The mixture A₆B₆ in a one-dimensional trap, with Gaussian forces

Six bosons A of mass 2 and six bosons B of mass 1 move in ℝ, each with p²/2m + ½mx² (ħ = ω = 1). A pair at distance r has V = −0.5 exp(−r²/2.25) for AA, V = −0.5 exp(−r²/2.25) for AB and V = 0 for BB. E is the ground-state energy.

Bounds, including those on the pairs' levels, are rounded outwards (lower ones down, upper ones up). The gap and percentages come from the printed numbers.

The total mass is 12 + 6 = 18. Post's identity makes H − 1/2 a sum of pair terms ½wp² + ½kr² + V, with k = mm′/18 and w = (m + m′)²/(18mm′). Bazley's projection certifies their levels.
pair | number | k | w | √(wk) | first order | level ≥
AA | 15 | 2/9 | 2/9 | 0.2222 | 0.1111 − 0.4160 | −0.3190
AB | 36 | 1/9 | 1/4 | 0.16667 | 0.0833 − 0.3873 | −0.3295
BB | 15 | 1/18 | 2/9 | 0.1111 | 0.0556 + 0 | 0.0555
So E ≥ 0.5 − 15 × 0.3190 − 36 × 0.3295 + 15 × 0.0555 = −15.3145.

The internal kinetic energy of A₆ and B₆ can be reshared, since any normalized mix of pᵢ − P/N, pⱼ − P′/N′ and two species' relative momentum is conjugate to r, with P and P′ their total momenta. A share s from N bosons of total mass M gives like pairs w = 4s/M, and n unlike pairs √w = Σ√(s(N − 1)²/Mn) + √((M + M′)²/18MM′n). A gives 0.59 (was 2/3) to AA and 0.41 (was 1/3) to AB; B gives 0.87 (was 2/3) to AB and 0.13 (was 1/3) to BB (0.20 s to optimize).
pair | w, rounded down | √(wk) | first order | level ≥
AA | 0.59 × 1/3 ≥ 0.19666 | 0.20905 | 0.1045 − 0.4199 | −0.3292
AB | [√(0.41 × 25/432) + √(0.87 × 25/216) + √(1/144)]² ≥ 0.30768 | 0.184896 | 0.0924 − 0.3791 | −0.3126
BB | 0.13 × 2/3 ≥ 0.086666 | 0.06939 | 0.0347 + 0 | 0.0346
Now E ≥ 0.5 − 15 × 0.3292 − 36 × 0.3126 + 15 × 0.0346 = −15.1726.

From above take exp(−½Σar²), with a = 0.35 for AA, 0.21 for AB and 0.064 for BB. A pair has ⟨r²⟩ = (1/2)R and ⟨exp(−r²/2.25)⟩ = (1 + R/2.25)^(−1/2), where R is its resistance in a network of conductances a. Modes within A have stiffness 6 × 0.35 + 6 × 0.21 = 3.36 and within B have stiffness 6 × 0.21 + 6 × 0.064 = 1.644. Energies are rounded up.
pair | R | (1/4)a(1/m + 1/m′) | (1/4)kR | ⟨V⟩ | all such pairs
AA | 2/3.36 ≈ 0.59524 | 0.087500 | 0.033069 | −0.444633 | −4.860960
AB | (5/6)/3.36 + (5/6)/1.644 + 1/7.560 ≈ 0.887185 | 0.078750 | 0.024645 | −0.423439 | −11.521584
BB | 2/1.644 ≈ 1.21655 | 0.032000 | 0.016897 | 0 | 0.733455
With the centre of mass, E ≤ −15.1490.

So −15.1726 ≤ E ≤ −15.1490. The gap 0.0236 is 0.11% of the trial state's Σ|⟨V⟩| = 21.9, and resharing closed 86% of Post's. Gaussians of the unrounded widths overshoot the reshared levels by totals of 0.0035 for AA, 0.0183 for AB and 0.0016 for BB, leaving 0.0002 for the trial state's extra kinetic energy and rounding.

Changing only AB gives:
V for AB | A's share to AB | Post | reshared | upper
0.5 exp(−r²/2.25) | 0.13 | 11.062 | 11.198 | 12.527
−0.25 exp(−r²/2.25) | 0.31 | −7.701 | −7.656 | −7.643
−exp(−r²/2.25) | 0.559 | −31.108 | −30.657 | −30.629